A rotor, row by row in Fourier space

(a) A particle on a ring has H = p² + V on 2π-periodic functions, with p = −i d/dθ and V = −cos θ − cos 3θ. Enclose its lowest energy E₀.
(b) As in (a), with H = (p − 1/3)² + V.

Bounds are rounded outwards (lower ones down, upper ones up). Gaps and percentages come from the rounded numbers as printed.

(a) On e^(inθ), H has the diagonal dₙ = n², with −1/2 at distance 1 and −1/2 at distance 3. For weights wₙ > 0, 2|ab| ≤ ta² + b²/t with t = wₘ/wₙ on each link shows that H ≥ E if (dₙ − E)wₙ ≥ Σ|Hₙₘ|wₘ, summed over m ≠ n, in every row. Start from w = 1 and raise the weights to the least integers that work.

For E = −2/3 the weights are 3, 6, 3 at n = −1, …, 1, and by symmetry half the rows suffice:
  n = 0: (2/3)·6 = 4 ≥ (1/2)(3 + 3) + (1/2)(1 + 1) = 4
  n = 1: (5/3)·3 = 5 ≥ (1/2)(6 + 1) + (1/2)(1 + 1) = 9/2
Further out w = 1, the left side is at least 14/3 and the right at most 9/2. So E₀ ≥ −2/3 > −0.667.

For E = −1/2 the weights are 2, 3, 11, 26, 11, 3, 2 at n = −3, …, 3, and by symmetry half the rows suffice:
  n = 0: (1/2)·26 = 13 ≥ (1/2)(11 + 11) + (1/2)(2 + 2) = 13
  n = 1: (3/2)·11 = 33/2 ≥ (1/2)(26 + 3) + (1/2)(3 + 1) = 33/2
  n = 2: (9/2)·3 = 27/2 ≥ (1/2)(11 + 2) + (1/2)(11 + 1) = 25/2
  n = 3: (19/2)·2 = 19 ≥ (1/2)(3 + 1) + (1/2)(26 + 1) = 31/2
Further out w = 1, the left side is at least 33/2 and the right at most 15/2. So E₀ ≥ −1/2 = −0.5.

The amplitudes 1, 1, 5, 13, 5, 1, 1 from n = −3 give E₀ ≤ [9 + 4 + 25 + 25 + 4 + 9 − (1 + 5 + 65 + 65 + 5 + 1) − (13 + 5 + 5 + 13)]/(1 + 1 + 25 + 169 + 25 + 1 + 1) = −102/223 < −0.457.

So −0.500 ≤ E₀ ≤ −0.457, a gap of 2.8% of the zero-point energy (1.53). Numerically (uncertified) E₀ ≈ −0.4709. On the same scale the lower bounds −0.667 and −0.500 miss it by 13% and 1.9%, and the upper by 0.91%.

(b) On e^(inθ), H has the diagonal dₙ = (n − 1/3)², with −1/2 at distance 1 and −1/2 at distance 3.

For E = −2/3 the weights are 3, 7, 5, 2 at n = −1, …, 2:
  n = −1: (22/9)·3 = 22/3 ≥ (1/2)(1 + 7) + (1/2)(1 + 2) = 11/2
  n = 0: (7/9)·7 = 49/9 ≥ (1/2)(3 + 5) + (1/2)(1 + 1) = 5
  n = 1: (10/9)·5 = 50/9 ≥ (1/2)(7 + 2) + (1/2)(1 + 1) = 11/2
  n = 2: (31/9)·2 = 62/9 ≥ (1/2)(5 + 1) + (1/2)(3 + 1) = 5
Further out w = 1, the left side is at least 55/9 and the right at most 11/2. So E₀ ≥ −2/3 > −0.667.

For E = −1/2 the weights are 2, 6, 19, 14, 4, 2 at n = −2, …, 3:
  n = −2: (107/18)·2 = 107/9 ≥ (1/2)(1 + 6) + (1/2)(1 + 14) = 11
  n = −1: (41/18)·6 = 41/3 ≥ (1/2)(2 + 19) + (1/2)(1 + 4) = 13
  n = 0: (11/18)·19 = 209/18 ≥ (1/2)(6 + 14) + (1/2)(1 + 2) = 23/2
  n = 1: (17/18)·14 = 119/9 ≥ (1/2)(19 + 4) + (1/2)(2 + 1) = 13
  n = 2: (59/18)·4 = 118/9 ≥ (1/2)(14 + 2) + (1/2)(6 + 1) = 23/2
  n = 3: (137/18)·2 = 137/9 ≥ (1/2)(4 + 1) + (1/2)(19 + 1) = 25/2
Further out w = 1, the left side is at least 209/18 and the right at most 23/2. So E₀ ≥ −1/2 = −0.5.

The amplitudes 1, 1, 4, 14, 10, 2, 1 from n = −3 give E₀ ≤ [100/9 + 49/9 + 256/9 + 196/9 + 400/9 + 100/9 + 64/9 − (1 + 4 + 56 + 140 + 20 + 2) − (14 + 10 + 8 + 14)]/(1 + 1 + 16 + 196 + 100 + 4 + 1) = −1256/2871 < −0.437.

So −0.500 ≤ E₀ ≤ −0.437, a gap of 4.1% of the zero-point energy (1.55). Numerically (uncertified) E₀ ≈ −0.4524. On the same scale the lower bounds −0.667 and −0.500 miss it by 14% and 3.1%, and the upper by 0.99%.